Hexadecapole sum rules for the m = 4 state of planar hydrogen, and the bounds that they give

In atomic units and the continuum, H = −½∇² − 1/r in the plane, and ψ is its nodeless state with m = 4, of energy E = −2/81. The operator W = (x + iy)⁴ raises its angular momentum by 4. Let w be the weights of the normalized Wψ on the levels of H, continuum included, and ω their energies above E, in units of 2|E|. From the sums t_k = Σw/ωᵏ, bound the weight C in the continuum; and P = Σwω/(ω² − ν²), this channel's part of the response at the real frequency ν = 1/4. Bounds are rounded outwards. Widths are taken from the printed bounds; other table entries, intermediate steps and diagnostics use unrounded values.

With s = 2r/9, the reduced radial function of Wψ is g = s^(17/2) e⁻ˢ, with the moments ⟨s⁻²⟩ = 1/68, ⟨s⁻¹⟩ = 2/17, ⟨s⟩ = 9, ⟨s²⟩ = 171/2 and ⟨s³⟩ = 855. In its channel, K = (H − E)/(2|E|) acts as K sʲg = [(j + 4)sʲ⁻¹ − ½j(j + 16)sʲ⁻²]g. Its lowest levels are ω₁ = ½(1 − (9/17)²) = 104/289 and ω₂ = ½(1 − (9/19)²) = 140/361, and the continuum starts at ½. Since Kg = 4g/s, t₋₁ = 8/17 and t₋₂ = 4/17.

Inverse powers stay polynomial (Dalgarno–Lewis). Matching from the top power down gives K⁻¹g = (17/40 + s/5)g, K⁻²g = (697/1600 + 41s/200 + s²/30)g and K⁻³g = (277559/448000 + 16327s/56000 + 159s²/2800 + s³/210)g. So t₁ = 17/40 + 9/5 = 89/40, t₂ = ‖K⁻¹g‖²/‖g‖² = 289/1600 + 153/100 + 171/50 = 8209/1600, and likewise t₃ = 778889/64000, t₄ = 75605569/2560000 and t₅ = 52337068943/716800000. All sums to t₁₈ take 29 ms in exact arithmetic. They are moments in u = 1/ω, which lies between 0 and 289/104. Gauss's rule with k free nodes matches 2k moments, and Radau's, with one more node fixed, matches 2k + 1. If a function's next derivative keeps one sign, so does the error of either.

The continuum is u ≤ 2. Under the weights w, u has mean 89/40 and variance 8209/1600 − (89/40)² = 9/50. By Cantelli, C ≤ (9/50)/(9/50 + (9/40)²) = 32/41 ≈ 0.7805. With k = 2, the rule that has a node at 2 puts the rounded weights 0.0740 at 1.219, 0.4947 at 2.000 and 0.4312 at 2.656. Its weight below 2, without and with that node, encloses C (Chebyshev–Markov–Stieltjes). The width is that node's weight.
k | last sum used | lower | upper | width/C
1 | t₂ | 0 | 0.781 | 274%
2 | t₄ | 0.074 | 0.569 | 174%
3 | t₆ | 0.076 | 0.565 | 172%
4 | t₈ | 0.128 | 0.471 | 120%
5 | t₁₀ | 0.139 | 0.457 | 112%
6 | t₁₂ | 0.150 | 0.443 | 103%
The closed-form spectrum gives C = 0.284981 to six digits (uncertified).

P is the integral of v/(1 − v/16) over v = u², with weights wω whose moments are t₋₁, t₁, t₃, …; these rules are its Padé approximants. The mean is t₁/t₋₁ = 1513/320, and the function is convex, so P ≥ (89/40)/(1 − 1513/5120) = 11392/3607 ≈ 3.158. The variance of v is 448817/128000. All derivatives are positive, so a node at the end, 1/ω₁² = 83521/10816, gives an upper bound. It takes the share 0.28119 and leaves the rest at 3.5569, so P ≤ (8/17)(0.28119×14.925 + 0.71881×4.5737) ≈ 3.523.
k | last sum used | Gauss | Radau | width/P
1 | t₃ | 3.15 | 3.53 | 11%
2 | t₇ | 3.459 | 3.470 | 0.32%
3 | t₁₁ | 3.46870 | 3.46898 | 0.0081%
4 | t₁₅ | 3.4689529 | 3.4689594 | 0.00019%
The closed-form spectrum gives P = 3.46896 to six digits (uncertified).